The Hartree–Fock weight in HNF⁺, from energy moments

HNF⁺ lies in the yz plane, with z pointing from N to F and H on the +y side. It has N–H = 1.07 Å, N–F = 1.23 Å and ∠HNF = 106°. Ĥ is the Coulomb Hamiltonian of 12 electrons (4 more are frozen) in 9 orbitals: 3a′² 4a′² 5a′² 6a′² 1a″² 7a′² of Hartree–Fock (RHF) in cc-pVDZ, and the 3 virtual combinations closest to the STO-3G space. Its rounded integrals define a finite-basis problem, not the continuum one. Energies are in mEh, with totals counted from E(RHF) = −153.940 Eh. The Fock levels are 3a′ −2163 (74% on F), 4a′ −1497 (51% on N), 5a′ −1222 (59% on F), 6a′ −1142 (59% on F), 1a″ −1117 (84% on F), 7a′ −915 (63% on N), 2a″ −314 (84% on N), 8a′ 104 (65% on H) and 9a′ 139 (59% on N). Percentages are uncertified weights of orbitals on atoms and, below, of vectors in excitations i → a of the RHF determinant (only the largest are listed).

ψ is the lowest of 1316 ¹A′ states (in Cs), with energy E₀. Bound w = |⟨Φ|ψ⟩|², for the RHF determinant Φ, from its Lanczos coefficients a_k (diagonal) and b_k, which encode its energy moments, and a sharp floor under the second level. Bounds are rounded outwards. Widths are taken from the printed bounds; other table entries, intermediate steps and diagnostics use unrounded values.

As exceptions, (V/D)², the share of the variance and the share of the slack come from the printed numbers.

The second ¹A′ level (90% 7a′² → 2a″²), rounded down, is β = 120. A verified Cholesky factorization of Ĥ − β plus a rank-one term proves that only ψ lies below it (this step needs the whole matrix, and is not timed below). So w is Φ's whole weight below 120. These are the heaviest excitations in ψ, each with the norm V and mean energy D of its part of ĤΦ, and the first-order weight (V/D)² (all uncertified):
excitation | coupling V | energy D | (V/D)² | weight in ψ
1a″ → 2a″ | 0 | – | 0 | 0.015
1a″² → 2a″² | 124 | 1285 | 0.0093 | 0.011
6a′ 1a″ → 2a″ 9a′ | 167 | 1456 | 0.013 | 0.011
7a′² → 2a″² | 35 | 261 | 0.018 | 0.0076
5a′ 1a″ → 2a″ 9a′ | 115 | 1476 | 0.0061 | 0.0041

Their V² make up 28% of the variance, b₁² = 454.46². With a₁ = 0, Cantelli's inequality gives w ≥ 120²/(120² + 454.46²) ≈ 0.065. Next, a₂ = 2257.76, so the Ritz values are 1128.88 ∓ √(1128.88² + 454.46²) = −88.04 and 2345.80. As E₀ is below the first, averaging (Ĥ − 2345.80)² in Φ gives w ≤ (454.46² + 2345.80²)/2433.84² ≈ 0.964 (Gauss). For the other side, the pivots of the Lanczos matrix minus β start from d₁ = −120, with d₂ = 2257.76 − 120 + 454.46²/120 = 3858.9. Closing the chain with a* = β + b₂²/d₂ = 120 + 1073.27²/3858.9 = 418.5 makes β an eigenvalue, with the levels −256.1, 120 and 2812.4 (Gauss–Radau) and the lowest eigenvector (1, −0.5636, 0.8966). No spectrum with these moments has less weight below β (Chebyshev–Markov–Stieltjes), so w ≥ 1/(1 + 0.5636² + 0.8966²) ≈ 0.471.

Repeating this for 10 steps (15 ms to find a_k and b_k), the lowest levels also enclose E₀ (Lehmann, Ritz). The last column uses the uncertified w = 0.91115:
k | a_k | b_k | d_k | a* | E₀ ≥ | E₀ ≤ | w ≥ | w ≤ | width/(1 − w)
1 | 0 | 454 | −120 | −1601 | −1721.1 | 0 | 0.065 | 1 | 11
2 | 2258 | 1073 | 3859 | 419 | −256.2 | −88.0 | 0.471 | 0.964 | 5.5
3 | 3329 | 1766 | 2910 | 1191 | −147.5 | −102.0 | 0.736 | 0.948 | 2.4
4 | 4044 | 2316 | 2853 | 2001 | −125.6 | −106.7 | 0.831 | 0.939 | 1.2
5 | 4878 | 2841 | 2877 | 2925 | −119.3 | −109.1 | 0.865 | 0.932 | 0.75
6 | 6503 | 3483 | 3578 | 3510 | −116.5 | −110.6 | 0.882 | 0.926 | 0.50
7 | 6863 | 3220 | 3353 | 3213 | −115.1 | −111.6 | 0.892 | 0.921 | 0.33
8 | 6612 | 3234 | 3399 | 3197 | −114.3 | −112.2 | 0.898 | 0.917 | 0.21
9 | 7154 | 3281 | 3957 | 2841 | −113.8 | −112.6 | 0.903 | 0.915 | 0.14
10 | 6396 | 2828 | 3555 | 2370 | −113.37 | −112.80 | 0.9067 | 0.9132 | 0.073

At k = 3, 83% of the slack is in the lower bound, whose spectrum puts 0.23 at 120. The true second level has 0.0043, and the heaviest excited levels have 0.0043 at 120 (90% 7a′² → 2a″²), 0.025 at 265 (74% 1a″ → 2a″) and 0.0031 at 359 (76% 6a′ 7a′ → 2a″²), uncertified. Lowering β to 4 or −66 would leave w ≥ 0.429 or 0.067. Knowing E₀ = −113.00 would give Eckart's w ≥ 120/233.00 ≈ 0.515, and Gordon's w ≤ 1/(1 + (113.00/454.46)²) ≈ 0.942, and then [0.843, 0.928] at k = 2, [0.887, 0.921] at k = 3 and [0.899, 0.916] at k = 4.

Varying N–F, with new orbitals each time:
N–F | b₁ | a₂ | b₂ | β | w ≥ (Cantelli) | w at k = 2 | w later | heaviest excitation
1.10 Å | 463 | 2645 | 1213 | 155 | 0.100 | [0.539, 0.972] | [0.9345, 0.9379] at k = 10 | 1.1% 1a″² → 2a″²
1.23 Å | 454 | 2258 | 1073 | 120 | 0.065 | [0.471, 0.964] | [0.9087, 0.9124] at k = 11 | 1.5% 1a″ → 2a″
1.40 Å | 434 | 1852 | 959 | 82 | 0.034 | [0.377, 0.953] | [0.8466, 0.8497] at k = 13 | 4.5% 1a″ → 2a″
1.70 Å | 395 | 1393 | 826 | −63 | none | [0.016, 0.936] | [0.6298, 0.6344] at k = 18 | 15% 1a″ → 2a″
2.00 Å | 386 | 1223 | 839 | −151 | none | [0, 0.923] | [0.318, 0.372] at k = 20 | 28% 1a″ 7a′ → 8a′ 2a″

So w falls at each step from 1.10 Å to 2.00 Å.